Ground-state energy of a 1:2:1 mixture of point ions with Z = 2, 3 and 12 in 3 dimensions

Classical point ions of the species P, Q and R, with charges Z = 2, 3 and 12, fill space in the proportions 1:2:1. The pair energy is Z_i Z_j/r. A rigid background of charge density −1 neutralizes them, so a formula unit takes the volume 20. Bound E₀, the infimum of the energy per formula unit PQ₂R over all periodic arrangements, with any cell.

Bounds are rounded outwards (lower ones down, upper ones up). Gaps and other differences come from the printed bounds.

Spread each charge over a ball of radius a. That can only lower the repulsions, and the smeared system's field energy is nonnegative. Undoing the self-energy and the change in the background's attraction leaves −3Z²/(5a) − 2πZa²/5 per particle (Onsager, Lieb and Narnhofer). With one radius for all, the best volume is ΣZ²/ΣZ = 166/20, so a = 1.256 and E₀ ≥ −118.95 (bounds use the unrounded a). It's better to let each cover just the background that it neutralizes, which gives −0.9Z²/a:
species | a | bound per particle | number
P | 0.78159 | −4.60598 | 1
Q | 0.89470 | −9.05332 | 2
R | 1.4202 | −91.25167 | 1
The sum is E₀ ≥ −113.965.

Neutral crystals can coexist as thick slabs, and their energies add. The table gives Ewald energies per particle. It has the pure crystals and the best compounds tried (overall or for this composition), whose free parameters are tuned within a range.
formula | structure type | if unmixed | change | value, at most
P | bcc | – | – | −4.5851468
Q | bcc | – | – | −9.0123630
R | bcc | – | – | −90.8389275
PR | rock salt | −47.7120372 | −0.046 | −47.7583022
PR | NiAs (c/a = 1.64) | −47.7120372 | −0.038 | −47.7498284
P₂R | AlB₂ (c/a = 1.01) | −33.3364070 | −0.10 | −33.4389231
Q₂R | AlB₂ (c/a = 1.06) | −36.2878845 | −0.084 | −36.3723235
PQ₂R | Heusler | −28.3622001 | 0.29 | −28.0739166
Q₅R | CaCu₅ (c/a = 0.72) | −22.6501238 | −0.026 | −22.6764689
P₁₃R | NaZn₁₃ | −10.7461311 | −0.018 | −10.7636826
Q₁₃R | NaZn₁₃ | −14.8571176 | −0.030 | −14.8869453
The lowest combination with the right composition is (1/2) P₂R + (9/22) Q₂R + (1/11) Q₁₃R, with E ≤ −113.7441. Here P₂R is P6/mmm with a = 2.637 and c/a = 1.008, R at (0, 0, 0), P at (1/3, 2/3, 1/2). Here Q₂R is P6/mmm with a = 2.697 and c/a = 1.059, R at (0, 0, 0), Q at (1/3, 2/3, 1/2). Here Q₁₃R is Fm-3c with a = 7.417, R at (1/4, 1/4, 1/4), Q at (0, 0, 0) and (0, 0.181, 0.119). This state is 0.2209 above the better smearing bound. Overlaps account (from unrounded values) for under 0.1% (P–P), 4.9% (P–R), 6.6% (Q–Q), 8.0% (Q–R) and 4.0% (R–R), and field energy for the rest.

More generally, replace each pair energy by a smooth h_ij(r) that is no larger. If the matrix of Fourier transforms ĥ_ij(k) is positive semidefinite, the sum of h over all pairs and self-pairs is a sum of squares over k, so keeping k = 0 alone gives E₀ ≥ [Σ n_i n_j ∫(h_ij − v_ij)/20 − Σ n_i h_ii(0)]/2, where n = 1, 2, 1 and v_ij is the true pair energy. A semidefinite program takes h_ij as a Gaussian-smoothed pair energy plus a polynomial in r² times a Gaussian, and interval arithmetic verifies it. Its dual is the relaxed optimum, a set of neighbour shells (uncertified, and counted only above 0.02 neighbours) that no crystal need have. The uniform balls aren't among these functions, which is why a low degree can do worse. The table has the nearest shell of the pairs with R. Gaps are relative to the size of the upper bound.
method | R around P | R around Q | R around R | lower bound | gap | seconds (per Gaussian width)
one radius | – | – | – | −118.95 | 4.6% | –
own radii | – | – | – | −113.965 | 0.19% | –
degree 3 | 3.66 at 2.11 | 0.44 at 2.24 | 18.7 at 2.79 | −114.535 | 0.70% | 0.4
degree 7 | 5.58 at 2.05 | 4.82 at 2.16 | 6.46 at 2.67 | −113.879 | 0.12% | 0.8
degree 15 | 5.41 at 2.04 | 4.58 at 2.15 | 6.23 at 2.65 | −113.8202 | 0.067% | 1.3
degree 25 | 4.89 at 2.04 | 5.16 at 2.14 | 5.75 at 2.65 | −113.8178 | 0.065% | 3.5
So −113.8178 ≤ E₀ ≤ −113.7441. For comparison, P₂R has 3 P around P at 1.52, 6 R around P at 2.02 and 8 R around R at 2.64–2.66; Q₂R has 3 Q around Q at 1.56, 6 R around Q at 2.11 and 6 R around R at 2.70; Q₁₃R has 1.85 Q around Q at 1.55, 1.85 R around Q at 2.16 and 6 R around R at 3.71.

Do the species mix? For one species with Z = 1 at density 1, the same method proves an energy ε of at least −1.448107 per particle. By scaling, a fully separated state, whatever its crystals, has E ≥ Σ n Z^(5/3) ε ≥ −113.7533, and the pure crystals above give E ≤ −113.4488. No trial state here is below −113.7533, so the bounds only show that mixing saves at most 0.369 per formula unit.